A characteristic polynomial for the quantum dimer model on a graph of ten sites and 18 bonds

The bonds ⟨ij⟩ are 1–2, 1–3, 1–4, 1–5, 2–3, 2–4, 2–6, 3–7, 3–8, 4–5, 4–9, 5–6, 5–9, 6–9, 6–10, 7–10, 8–10, 9–10. The states are the coverings of all sites by disjoint bonds. Each way of re-pairing two dimers has amplitude −t, and adds v to the energy of the covering that allows it. Enclose the lowest eigenvalue E₀ for
  (a) t = 1; v = −4
  (b) t = 2; v = −3
  (c) t = 1; v = −3
  (d) t = 3; v = −2

Bounds are rounded outwards (lower ones down, upper ones up). Percentages come from the rounded numbers as printed.

(a) No off-diagonal element is positive, so by Perron–Frobenius some ground state is nonnegative and has every symmetry. Up to the site permutations (7 8) and (1 9)(2 6)(3 10)(4 5), the amplitudes (with their weights) are ψ₁ on [1–2 3–7 4–5 6–9 8–10] (2), ψ₂ on [1–2 3–7 4–9 5–6 8–10] (4), ψ₃ on [1–4 2–6 3–7 5–9 8–10] (2), ψ₄ on [1–5 2–6 3–7 4–9 8–10] (2). The weight w counts the configurations that share an amplitude. H is symmetric for the squared norm Σ wψ², and ⟨H⟩ = Σ wψ(Hψ)/Σ wψ². On the amplitudes, H acts as
  (Hψ)₁ = −13ψ₁ − 2ψ₂
  (Hψ)₂ = −ψ₁ − 13ψ₂ − ψ₄
  (Hψ)₃ = −9ψ₃ − ψ₄
  (Hψ)₄ = −2ψ₂ − ψ₃ − 17ψ₄
The sums of the principal minors, size by size, are −13 − 13 − 9 − 17 = −52; 167 + 117 + 221 + 117 + 219 + 152 = 993; −1503 − 2813 − 1976 − 1958 = −8250; 25150. So q(x) = det(x − H) = x⁴ + 52x³ + 993x² + 8250x + 25150.

Expand about a whole number just below the spectrum: q(−18 + u) = u⁴ − 20u³ + 129u² − 282u + 94. The roots u are real because H is Hermitian, and positive because the signs alternate. With cₖ the coefficient of uᵏ, Σ 1/u = −c₁/c₀ and Σ 1/u² = (c₁² − 2c₀c₂)/c₀², and each sum exceeds the term of the lowest root. Σ 1/u = 3 gives E₀ ≥ −17.6667 (Newton's step), and Σ 1/u² = (282² − 2·94·129)/94² gives E₀ ≥ −18 + 94/√55272 ≥ −17.6002. The quotient of the sums is a weighted mean of the roots, so E₀ ≤ −18 + 282·94/55272 ≤ −17.5204. The trial state ψ = (1, 2, 1, 8) has Hψ = (−17, −35, −17, −141) and ⟨H⟩ = (−34 − 280 − 34 − 2256)/(2 + 16 + 2 + 128) = −651/37 ≤ −17.5945.

Hence −17.6002 ≤ E₀ ≤ −17.5945, a gap of 0.36% of the trial energy's depth below the best unsymmetrized configuration (at −16). Numerically (uncertified) E₀ ≈ −17.59688, so the lower bound has 58% of the slack.

(b) Now
  (Hψ)₁ = −11ψ₁ − 4ψ₂
  (Hψ)₂ = −2ψ₁ − 11ψ₂ − 2ψ₄
  (Hψ)₃ = −8ψ₃ − 2ψ₄
  (Hψ)₄ = −4ψ₂ − 2ψ₃ − 14ψ₄
The minors add to −11 − 11 − 8 − 14 = −44; 113 + 88 + 154 + 88 + 146 + 108 = 697; −904 − 1494 − 1188 − 1124 = −4710; 11500. So q(x) = x⁴ + 44x³ + 697x² + 4710x + 11500.

Now q(−17 + u) = u⁴ − 24u³ + 187u² − 492u + 212. Σ 1/u = 123/53 gives E₀ ≥ −16.5692, and Σ 1/u² = (492² − 2·212·187)/212² gives E₀ ≥ −17 + 212/√162776 ≥ −16.4746. Their quotient gives E₀ ≤ −17 + 492·212/162776 ≤ −16.3592. The trial state ψ = (3, 4, 2, 8) has Hψ = (−49, −66, −32, −132) and ⟨H⟩ = (−294 − 1056 − 128 − 2112)/(18 + 64 + 8 + 128) = −1795/109 ≤ −16.4678.

Hence −16.4746 ≤ E₀ ≤ −16.4678, a gap of 0.15% of the trial energy's depth below the best unsymmetrized configuration (at −12). Numerically E₀ ≈ −16.46912, so the lower bound has 81% of the slack.

(c) Now
  (Hψ)₁ = −10ψ₁ − 2ψ₂
  (Hψ)₂ = −ψ₁ − 10ψ₂ − ψ₄
  (Hψ)₃ = −7ψ₃ − ψ₄
  (Hψ)₄ = −2ψ₂ − ψ₃ − 13ψ₄
The minors add to −10 − 10 − 7 − 13 = −40; 98 + 70 + 130 + 70 + 128 + 90 = 586; −686 − 1254 − 900 − 886 = −3726; 8680. So q(x) = x⁴ + 40x³ + 586x² + 3726x + 8680.

Now q(−14 + u) = u⁴ − 16u³ + 82u² − 138u + 28. Σ 1/u = 69/14 gives E₀ ≥ −13.7972, and Σ 1/u² = (138² − 2·28·82)/28² gives E₀ ≥ −14 + 28/√14452 ≥ −13.7671. Their quotient gives E₀ ≤ −14 + 138·28/14452 ≤ −13.7326. The trial state ψ = (1, 2, 1, 7) has Hψ = (−14, −28, −14, −96) and ⟨H⟩ = (−28 − 224 − 28 − 1344)/(2 + 16 + 2 + 98) = −812/59 ≤ −13.7627.

Hence −13.7671 ≤ E₀ ≤ −13.7627, a gap of 0.25% of the trial energy's depth below the best unsymmetrized configuration (at −12). Numerically E₀ ≈ −13.76604, so the upper bound has 76% of the slack.

(d) Now
  (Hψ)₁ = −9ψ₁ − 6ψ₂
  (Hψ)₂ = −3ψ₁ − 9ψ₂ − 3ψ₄
  (Hψ)₃ = −7ψ₃ − 3ψ₄
  (Hψ)₄ = −6ψ₂ − 3ψ₃ − 11ψ₄
The minors add to −9 − 9 − 7 − 11 = −36; 63 + 63 + 99 + 63 + 81 + 68 = 437; −441 − 531 − 612 − 486 = −2070; 3150. So q(x) = x⁴ + 36x³ + 437x² + 2070x + 3150.

Now q(−17 + u) = u⁴ − 32u³ + 335u² − 1228u + 906. Σ 1/u = 614/453 gives E₀ ≥ −16.2623, and Σ 1/u² = (1228² − 2·906·335)/906² gives E₀ ≥ −17 + 906/√900964 ≥ −16.0456. Their quotient gives E₀ ≤ −17 + 1228·906/900964 ≤ −15.7651. The trial state ψ = (5, 6, 3, 9) has Hψ = (−81, −96, −48, −144) and ⟨H⟩ = (−810 − 2304 − 288 − 2592)/(50 + 144 + 18 + 162) = −2997/187 ≤ −16.0267.

Hence −16.0456 ≤ E₀ ≤ −16.0267, a gap of 0.24% of the trial energy's depth below the best unsymmetrized configuration (at −8). Numerically E₀ ≈ −16.0274, so the lower bound has 96% of the slack.